H₄³⁺ as a kite: a two-sided bound from Temple's inequality, with the next level bounded by Sturmians

An electron moves around these fixed nuclei, with positions (x, y, z) in bohr:
  1: charge 1 at (0.84, 0, 0)
  2: charge 1 at (−0.6, 0, 0)
  3: charge 1 at (−0.12, 0.48, 0)
  4: charge 1 at (−0.12, −0.48, 0)
E is the ground-state energy. In atomic units, without the constant repulsion between the nuclei, H = −∇²/2 + V, where V is the sum over the nuclei of −(charge)/(distance from the nucleus). Write Δ for ∇².
A variational calculation with many Gaussians gives E ≈ −3.7723 (computed). It guides the search, but the proof does not rely on it. The task is to bound E from both sides, without a basis set. Proved bounds are rounded outwards at each step, and the window comes from the printed bounds.

Let E₁ be the next level among states that are even in y and z, as the lowest one is. On these states (H − E)(H − E₁) ≥ 0, as no level lies between. For a trial state with mean ⟨H⟩ < E₁ and variance σ² = ⟨H²⟩ − ⟨H⟩², that gives
  ⟨H⟩ − σ²/(E₁ − ⟨H⟩) ≤ E ≤ ⟨H⟩ (Temple's inequality).
E₁ may be replaced by a proved lower bound that is still above ⟨H⟩, but not by a variational estimate, which is too high. So first bound E₁ from below.

Let T = (k² − ∇²)/2. By the Birman–Schwinger principle, H has as many levels below −k²/2 as −kT⁻¹V has eigenvalues above k. For one nucleus of charge Z, that operator's eigenvalues are Z/n, and its eigenfunctions are the Sturmians of shell n, which are hydrogen-like orbitals that all have the exponent k. Keep the shells n ≤ N on each nucleus, and raise its other eigenvalues to Z/(N + 1). In the inner product ⟨f|T|g⟩, that gives
  −kT⁻¹V ≤ C + F,
where the number C is the sum of Z/(N + 1) over the nuclei, and F is the sum of Z(1/n − 1/(N + 1)) times the projection on each shell that is kept. F has finite rank, so its eigenvalues are those of a small matrix of the Sturmians' overlaps. These are polynomials times exponentials, such as (1 + kR) exp(−kR) for two 1s Sturmians a distance R apart. If C plus F's second largest eigenvalue on these states is at most k, then E₁ ≥ −k²/2. Each step tries one more shell on each group of nuclei, up to N = 3, and keeps the best if it gains enough. Here are the smallest such k, rounded up, as shells are added, where N is listed for the groups of nuclei {1}, {2} and {3, 4}:
  N | size of the matrix | C | k | F's two largest eigenvalues | −k²/2, rounded down
  1, 1, 1 | 3 | 2.000 | 2.45 | 1.014, 0.448 | −3.01
  2, 1, 1 | 5 | 1.833 | 2.42 | 1.123, 0.583 | −2.93
  1, 2, 1 | 5 | 1.833 | 2.34 | 1.199, 0.502 | −2.74
  1, 1, 2 | 6 | 1.667 | 2.27 | 1.367, 0.599 | −2.58 (kept)
  2, 1, 2 | 8 | 1.500 | 2.22 | 1.499, 0.711 | −2.47
  1, 2, 2 | 8 | 1.500 | 2.19 | 1.552, 0.684 | −2.40 (kept)
  1, 1, 3 | 12 | 1.500 | 2.25 | 1.532, 0.743 | −2.54
  2, 2, 2 | 10 | 1.333 | 2.12 | 1.697, 0.780 | −2.25 (kept)
  1, 3, 2 | 12 | 1.417 | 2.18 | 1.637, 0.757 | −2.38
  1, 2, 3 | 14 | 1.333 | 2.17 | 1.720, 0.831 | −2.36
One more step, not shown, raises the bound by less than 5% of its distance from the computed E, so it is not kept. At k = 2.12, the condition was verified in interval arithmetic, which proves E₁ ≥ −2.25.

Terms that are alike share a coefficient, and are written as sums:
  Σ is over all the nuclei
  Σ_A is over nucleus 1
  Σ_B is over nucleus 2
  Σ_K is over the pairs (2, 3) and (2, 4), 0.68 apart
  Σ_L is over the pair (3, 4), 0.96 apart
  Σ_M is over the pairs (1, 3) and (1, 4), 1.1 apart
  Σ_N is over the pair (1, 2), 1.4 apart
  Σ_T is over the triple (2, 3, 4)
Inside a sum, a, b and d are the electron's distances from the first, second and third nucleus. So |∇a| = 1 and Δa = 2/a, and c = ∇a·∇b is the cosine of the angle between the directions to the two nuclei. Also r² = x² + y² + z².

Now take ψ = P, with P a combination of Slater-like functions, so that Hψ = VP − ΔP/2. The variance is the mean square of Hψ/ψ − ⟨H⟩, the deviation of the local energy. The tables of regions show where that is large, but do not steer the search. Each round scans a fixed list of functions, with exponents and constants sized from the variational calculation, skipping any that are nearly combinations of those in use. Of the candidates that do not raise ⟨H⟩ too far, it keeps the one that gives the least σ². The others shown are sampled afterwards, favouring a low σ² or ⟨H⟩ but leaving out near-ties with the one kept. These rounds are only computed, and the last state is then treated rigorously.

Using the computed E, draw an exponent at random near 0.9√(−2E), and round it. Start with equal orbitals on all the nuclei, P = Σ(exp(−2.6a)).
Then ⟨H⟩ ≈ −3.61 and σ² ≈ 4.7. Temple's correction is about 4.7/1.4 ≈ 3.4.

Round 1. The variance comes from these regions:
  region | probability | share of σ² | mean deviation there
  within 0.2 of nucleus 1 | 2% | 30% | 7
  within 0.2 of nucleus 2 | 2% | 17% | 4
  within 0.2 of nucleus 3 or 4 | 4% | 37% | 4
  in between | 85% | 16% | −0.4
  over 1 from every nucleus | 7% | under 0.5% | −0.43
Some of the candidates have these Laplacians:
  f = Σ_K(exp(−2.08a − 0.52b)), Δf = Σ_K((−4.16/a − 1.04/b + 0.2704(17 + 8c)) exp(−2.08a − 0.52b)).
  f = exp(−2.6√(0.5 + r²)), Δf = (6.76r²/(0.5 + r²) + 2.6r²/((0.5 + r²)√(0.5 + r²)) − 7.8/√(0.5 + r²)) exp(−2.6√(0.5 + r²)).
  f = Σ_K(exp(−2a − 2b)), Δf = Σ_K((−4/a − 4/b + 8 + 8c) exp(−2a − 2b)).
  f = z² exp(−4√(0.5 + r²)), Δf = (2 + 16r²z²/(0.5 + r²) + 4r²z²/((0.5 + r²)√(0.5 + r²)) − 28z²/√(0.5 + r²)) exp(−4√(0.5 + r²)).
  f = Σ_A(a² exp(−4a)), Δf = Σ_A((6 − 24a + 16a²) exp(−4a)).
  f = exp(−2.6√(2 + r²)), Δf = (6.76r²/(2 + r²) + 2.6r²/((2 + r²)√(2 + r²)) − 7.8/√(2 + r²)) exp(−2.6√(2 + r²)).
With the coefficients that minimize σ² for each of the 90 candidates, the results include:
  function | its coefficient | ⟨H⟩ | σ²
  Σ_K(exp(−2.08a − 0.52b)) | 0.92 | −3.605 | 3.63
  exp(−2.6√(0.5 + r²)) | 11 | −3.746 | 0.201
  Σ_K(exp(−2a − 2b)) | no gain (meaning under about 1%)
  z² exp(−4√(0.5 + r²)) | 28 | −3.622 | 3.78
  Σ_A(a² exp(−4a)) | 9.4 | −3.520 | 2.14
  exp(−2.6√(2 + r²)) | 52 | −3.691 | 0.327
Keep exp(−2.6√(0.5 + r²)). Rounded, P = Σ(exp(−2.6a)) + 10 exp(−2.6√(0.5 + r²)).
Then ⟨H⟩ ≈ −3.75 and σ² ≈ 0.21. Temple's correction is about 0.21/1.5 ≈ 0.14.

Round 2. The variance comes from these regions:
  region | probability | share of σ² | mean deviation there
  within 0.2 of nucleus 1 | 1% | 37% | 2.1
  within 0.2 of nucleus 2 | 1% | 5% | −0.5
  within 0.2 of nucleus 3 or 4 | 3% | 4% | −0.2
  in between | 86% | 54% | within ±0.005
  over 1 from every nucleus | 9% | under 0.5% | −0.03
Some of the candidates have these Laplacians:
  f = Σ_K(exp(−1.3a − 1.3b)), Δf = Σ_K((−2.6/a − 2.6/b + 3.38(1 + c)) exp(−1.3a − 1.3b)).
  f = Σ_M(a exp(−2.6b)), Δf = Σ_M((2/a − 5.2a/b + 6.76a − 5.2c) exp(−2.6b)).
  f = Σ_M(b² exp(−2.6a)), Δf = Σ_M((6 − 5.2b²/a + 6.76b² − 10.4bc) exp(−2.6a)).
  f = Σ_B(a exp(−4a)), Δf = Σ_B((2/a − 16 + 16a) exp(−4a)).
  f = Σ_M((a + b)² exp(−1.3a − 1.3b)), Δf = Σ_M((4(a + b)/a − 2.6(a + b)²/a + 4(a + b)/b − 2.6(a + b)²/b + 4(1 + c) − 10.4(1 + c)(a + b) + 3.38(1 + c)(a + b)²) exp(−1.3a − 1.3b)).
  f = Σ_M((a² − b²) exp(−4a)), Δf = Σ_M((−24a + 8b²/a + 16a² − 16b² + 16bc) exp(−4a)).
With the coefficients that minimize σ² for each of the 89 candidates, the results include:
  function | its coefficient | ⟨H⟩ | σ²
  Σ_K(exp(−1.3a − 1.3b)) | 2.2 | −3.768 | 0.0666
  Σ_M(a exp(−2.6b)) | 0.23 | −3.751 | 0.176
  Σ_M(b² exp(−2.6a)) | −0.11 | −3.750 | 0.172
  Σ_B(a exp(−4a)) | 0.48 | −3.750 | 0.190
  Σ_M((a + b)² exp(−1.3a − 1.3b)) | 0.14 | −3.740 | 0.176
  Σ_M((a² − b²) exp(−4a)) | 0.13 | −3.753 | 0.129
Keep Σ_K(exp(−1.3a − 1.3b)). Rounded, P = Σ(exp(−2.6a)) + 12 exp(−2.6√(0.5 + r²)) + 2 Σ_K(exp(−1.3a − 1.3b)).
Then ⟨H⟩ ≈ −3.768 and σ² ≈ 0.067. Temple's correction is about 0.067/1.5 ≈ 0.045.

Round 3. The variance comes from these regions:
  region | probability | share of σ² | mean deviation there
  within 0.2 of nucleus 1 | under 0.5% | 18% | 0.7
  within 0.2 of nucleus 2 | 2% | 22% | 0.5
  within 0.2 of nucleus 3 or 4 | 3% | 6% | −0.32
  in between | 86% | 53% | within ±0.005
  over 1 from every nucleus | 9% | 1% | −0.06
Some of the candidates have these Laplacians:
  f = Σ_K(a exp(−2.6b)), Δf = Σ_K((2/a − 5.2a/b + 6.76a − 5.2c) exp(−2.6b)).
  f = x exp(−4√(0.5 + r²)), Δf = (16r²x/(0.5 + r²) + 4r²x/((0.5 + r²)√(0.5 + r²)) − 20x/√(0.5 + r²)) exp(−4√(0.5 + r²)).
  f = Σ_N(exp(−1.3a − 2.6b)), Δf = Σ_N((−2.6/a − 5.2/b + 1.69(5 + 4c)) exp(−1.3a − 2.6b)).
  f = Σ_L((a² − b²) exp(−4a) + (b² − a²) exp(−4b)), Δf = Σ_L((−24a + 8b²/a + 16a² − 16b² + 16bc) exp(−4a) + (8a²/b − 24b − 16a² + 16ac + 16b²) exp(−4b)).
  f = y² exp(−4√(0.5 + r²)), Δf = (2 + 16r²y²/(0.5 + r²) + 4r²y²/((0.5 + r²)√(0.5 + r²)) − 28y²/√(0.5 + r²)) exp(−4√(0.5 + r²)).
  f = Σ_A(exp(−2.6a)/(1 + a)), Δf = Σ_A((−5.2/(a(1 + a)) + 6.76/(1 + a) − 2/(a(1 + a)²) + 5.2/(1 + a)² + 2/(1 + a)³) exp(−2.6a)).
  f = Σ_B(a² exp(−10a)), Δf = Σ_B((6 − 60a + 100a²) exp(−10a)).
With the coefficients that minimize σ² for each of the 88 candidates, the results include:
  function | its coefficient | ⟨H⟩ | σ²
  Σ_K(a exp(−2.6b)) | 0.54 | −3.7685 | 0.0412
  x exp(−4√(0.5 + r²)) | no gain
  Σ_N(exp(−1.3a − 2.6b)) | −3.5 | −3.7683 | 0.0372
  Σ_L((a² − b²) exp(−4a) + (b² − a²) exp(−4b)) | −0.21 | −3.7679 | 0.0541
  y² exp(−4√(0.5 + r²)) | 14 | −3.7697 | 0.0520
  Σ_A(exp(−2.6a)/(1 + a)) | −0.21 | −3.7686 | 0.0572
  Σ_B(a² exp(−10a)) | 6.5 | −3.7680 | 0.0609
Keep Σ_N(exp(−1.3a − 2.6b)). Rounded, P = Σ(exp(−2.6a)) + 12 exp(−2.6√(0.5 + r²)) + 3 Σ_K(exp(−1.3a − 1.3b)) − 3 Σ_N(exp(−1.3a − 2.6b)).
Then ⟨H⟩ ≈ −3.768 and σ² ≈ 0.038. Temple's correction is about 0.038/1.5 ≈ 0.025.

Round 4. The variance comes from these regions:
  region | probability | share of σ² | mean deviation there
  within 0.2 of nucleus 1 | under 0.5% | 19% | 0.3
  within 0.2 of nucleus 2 | 2% | 2% | 0.12
  within 0.2 of nucleus 3 or 4 | 3% | 5% | −0.06
  in between | 86% | 73% | within ±0.005
  over 1 from every nucleus | 9% | 1% | −0.03
Some of the candidates have these Laplacians:
  f = Σ_M(exp(−1.3a − 1.3b)), Δf = Σ_M((−2.6/a − 2.6/b + 3.38(1 + c)) exp(−1.3a − 1.3b)).
  f = Σ_M(b exp(−2.6a)), Δf = Σ_M((2/b − 5.2b/a + 6.76b − 5.2c) exp(−2.6a)).
  f = r² exp(−2.6√(2 + r²)), Δf = (6 + 6.76r⁴/(2 + r²) + 2.6r⁴/((2 + r²)√(2 + r²)) − 18.2r²/√(2 + r²)) exp(−2.6√(2 + r²)).
  f = Σ_M(a² exp(−2.6b)), Δf = Σ_M((6 − 5.2a²/b + 6.76a² − 10.4ac) exp(−2.6b)).
  f = Σ_M(ab exp(−5a − 5b)), Δf = Σ_M((2a/b + 2b/a − 10a(2 + c) − 10b(2 + c) + 2c + 50ab(1 + c)) exp(−5a − 5b)).
With the coefficients that minimize σ² for each of the 87 candidates, the results include:
  function | its coefficient | ⟨H⟩ | σ²
  Σ_M(exp(−1.3a − 1.3b)) | 3.1 | −3.7713 | 0.0142
  Σ_M(b exp(−2.6a)) | −0.076 | −3.7678 | 0.0340
  r² exp(−2.6√(2 + r²)) | 1.4 | −3.7686 | 0.0358
  Σ_M(a² exp(−2.6b)) | no gain
  Σ_M(ab exp(−5a − 5b)) | 56 | −3.7692 | 0.0270
  Σ_A(a² exp(−4a)) | 1.2 | −3.7697 | 0.0341
Keep Σ_M(exp(−1.3a − 1.3b)). Rounded, P = Σ(exp(−2.6a)) + 14 exp(−2.6√(0.5 + r²)) + 6.7 Σ_K(exp(−1.3a − 1.3b)) − 6 Σ_N(exp(−1.3a − 2.6b)) + 3 Σ_M(exp(−1.3a − 1.3b)).
Then ⟨H⟩ ≈ −3.7712 and σ² ≈ 0.014. Temple's correction is about 0.014/1.5 ≈ 0.0093.

Round 5. The variance comes from these regions:
  region | probability | share of σ² | mean deviation there
  within 0.2 of nucleus 1 | under 0.5% | 20% | 0.4
  within 0.2 of nucleus 2 | 2% | 3% | 0.01
  within 0.2 of nucleus 3 or 4 | 3% | 9% | −0.03
  in between | 86% | 66% | within ±0.005
  over 1 from every nucleus | 9% | 2% | −0.05
Some of the candidates have these Laplacians:
  f = Σ_K((a − b)² exp(−1.3a − 1.3b)), Δf = Σ_K((4(a − b)/a − 2.6(a − b)²/a − 4(a − b)/b − 2.6(a − b)²/b + 4(1 − c) + 3.38(1 + c)(a − b)²) exp(−1.3a − 1.3b)).
  f = Σ_L((a + b) exp(−1.3a − 1.3b)), Δf = Σ_L((2/a − 2.6(a + b)/a + 2/b − 2.6(a + b)/b − 5.2(1 + c) + 3.38(1 + c)(a + b)) exp(−1.3a − 1.3b)).
With the coefficients that minimize σ² for each of the 86 candidates, the results include:
  function | its coefficient | ⟨H⟩ | σ²
  Σ_M((a + b)² exp(−1.3a − 1.3b)) | 0.12 | −3.7715 | 0.0118
  Σ_K((a − b)² exp(−1.3a − 1.3b)) | 0.99 | −3.7717 | 0.00851
  x exp(−4√(0.5 + r²)) | 3.5 | −3.7714 | 0.0139
  Σ_L((a + b) exp(−1.3a − 1.3b)) | 1.4 | −3.7719 | 0.00898
  Σ_K(a exp(−2.6b)) | 0.70 | −3.7718 | 0.00740
Keep Σ_K(a exp(−2.6b)). Rounded, P = Σ(exp(−2.6a)) + 18 exp(−2.6√(0.5 + r²)) + 9 Σ_K(exp(−1.3a − 1.3b)) − 5 Σ_N(exp(−1.3a − 2.6b)) + 4.4 Σ_M(exp(−1.3a − 1.3b)) + 0.7 Σ_K(a exp(−2.6b)).
Then ⟨H⟩ ≈ −3.7717 and σ² ≈ 0.0074. Temple's correction is about 0.0074/1.5 ≈ 0.0049.

Round 6. The variance comes from these regions:
  region | probability | share of σ² | mean deviation there
  within 0.2 of nucleus 1 | under 0.5% | 2% | −0.04
  within 0.2 of nucleus 2 | 2% | 3% | −0.01
  within 0.2 of nucleus 3 or 4 | 3% | 14% | 0.03
  in between | 86% | 79% | within ±0.005
  over 1 from every nucleus | 9% | 2% | −0.019
Some of the candidates have these Laplacians:
  f = Σ_L(b exp(−2.6a) + a exp(−2.6b)), Δf = Σ_L((2/b − 5.2b/a + 6.76b − 5.2c) exp(−2.6a) + (2/a − 5.2a/b + 6.76a − 5.2c) exp(−2.6b)).
  f = Σ_B(a exp(−10a)), Δf = Σ_B((2/a − 40 + 100a) exp(−10a)).
  f = Σ_N(a² exp(−2.6b)), Δf = Σ_N((6 − 5.2a²/b + 6.76a² − 10.4ac) exp(−2.6b)).
With the coefficients that minimize σ² for each of the 85 candidates, the results include:
  function | its coefficient | ⟨H⟩ | σ²
  Σ_L(exp(−2.6b)/(2 + a) + exp(−2.6a)/(2 + b)) | −1.2 | −3.7721 | 0.00534
  Σ_L(b exp(−2.6a) + a exp(−2.6b)) | −0.51 | −3.7718 | 0.00691
  Σ_B(a exp(−10a)) | −0.26 | −3.7718 | 0.00732
  Σ_B(a exp(−4a)) | −0.32 | −3.7718 | 0.00729
  Σ_N(a² exp(−2.6b)) | 0.14 | −3.7719 | 0.00602
  Σ_T((a + b + d) exp(−0.87a − 0.87b − 0.87d)) | 0.89 | −3.7720 | 0.00482
  Σ_K(exp(−2a − 2b)) | −2.0 | −3.7720 | 0.00433
Keep Σ_K(exp(−2a − 2b)). Rounded, P = Σ(exp(−2.6a)) + 16 exp(−2.6√(0.5 + r²)) + 11 Σ_K(exp(−1.3a − 1.3b)) − 3.6 Σ_N(exp(−1.3a − 2.6b)) + 4.8 Σ_M(exp(−1.3a − 1.3b)) + 0.8 Σ_K(a exp(−2.6b)) − 2 Σ_K(exp(−2a − 2b)).
Then ⟨H⟩ ≈ −3.7720 and σ² ≈ 0.0044. Temple's correction is about 0.0044/1.5 ≈ 0.0029.

Round 7. The variance comes from these regions:
  region | probability | share of σ² | mean deviation there
  within 0.2 of nucleus 1 | under 0.5% | 5% | within ±0.005
  within 0.2 of nucleus 2 | 2% | 6% | −0.02
  within 0.2 of nucleus 3 or 4 | 3% | 13% | −0.07
  in between | 86% | 73% | within ±0.005
  over 1 from every nucleus | 9% | 3% | −0.004
Some of the candidates have these Laplacians:
  f = Σ_N(exp(−2a − 2b)), Δf = Σ_N((−4/a − 4/b + 8 + 8c) exp(−2a − 2b)).
  f = x exp(−2.6√(0.5 + r²))/(0.5 + r²), Δf = (−13x/((0.5 + r²)√(0.5 + r²)) − 10x/(0.5 + r²)² + 6.76r²x/(0.5 + r²)² + 13r²x/((0.5 + r²)²√(0.5 + r²)) + 8r²x/(0.5 + r²)³) exp(−2.6√(0.5 + r²)).
With the coefficients that minimize σ² for each of the 84 candidates, the results include:
  function | its coefficient | ⟨H⟩ | σ²
  Σ_B(a² exp(−10a)) | −4.6 | −3.77197 | 0.00407
  Σ_N(exp(−2a − 2b)) | −6.0 | −3.77217 | 0.00347
  x exp(−2.6√(0.5 + r²))/(0.5 + r²) | −1.8 | −3.77207 | 0.00357
  Σ_L(exp(−2.6b)/(2 + a) + exp(−2.6a)/(2 + b)) | no gain
Keep Σ_N(exp(−2a − 2b)). Rounded, P = Σ(exp(−2.6a)) + 15 exp(−2.6√(0.5 + r²)) + 10 Σ_K(exp(−1.3a − 1.3b)) − 2 Σ_N(exp(−1.3a − 2.6b)) + 5 Σ_M(exp(−1.3a − 1.3b)) + 0.5 Σ_K(a exp(−2.6b)) − 1.7 Σ_K(exp(−2a − 2b)) − 6 Σ_N(exp(−2a − 2b)).
Then ⟨H⟩ ≈ −3.7721 and σ² ≈ 0.0035. Temple's correction is about 0.0035/1.5 ≈ 0.0023.
One more round still finds a gain, but only seven rounds were planned, so stop here.

For the last state kept, integration with interval arithmetic on boxes, with separate bounds at the nuclei and far away, gives −3.77223 ≤ ⟨H⟩ ≤ −3.77206 and σ² ≤ 0.00355. Temple's correction is at most 0.00355/1.52 ≤ 0.00234, which proves −3.77457 ≤ E ≤ −3.77206, a window of 0.0025.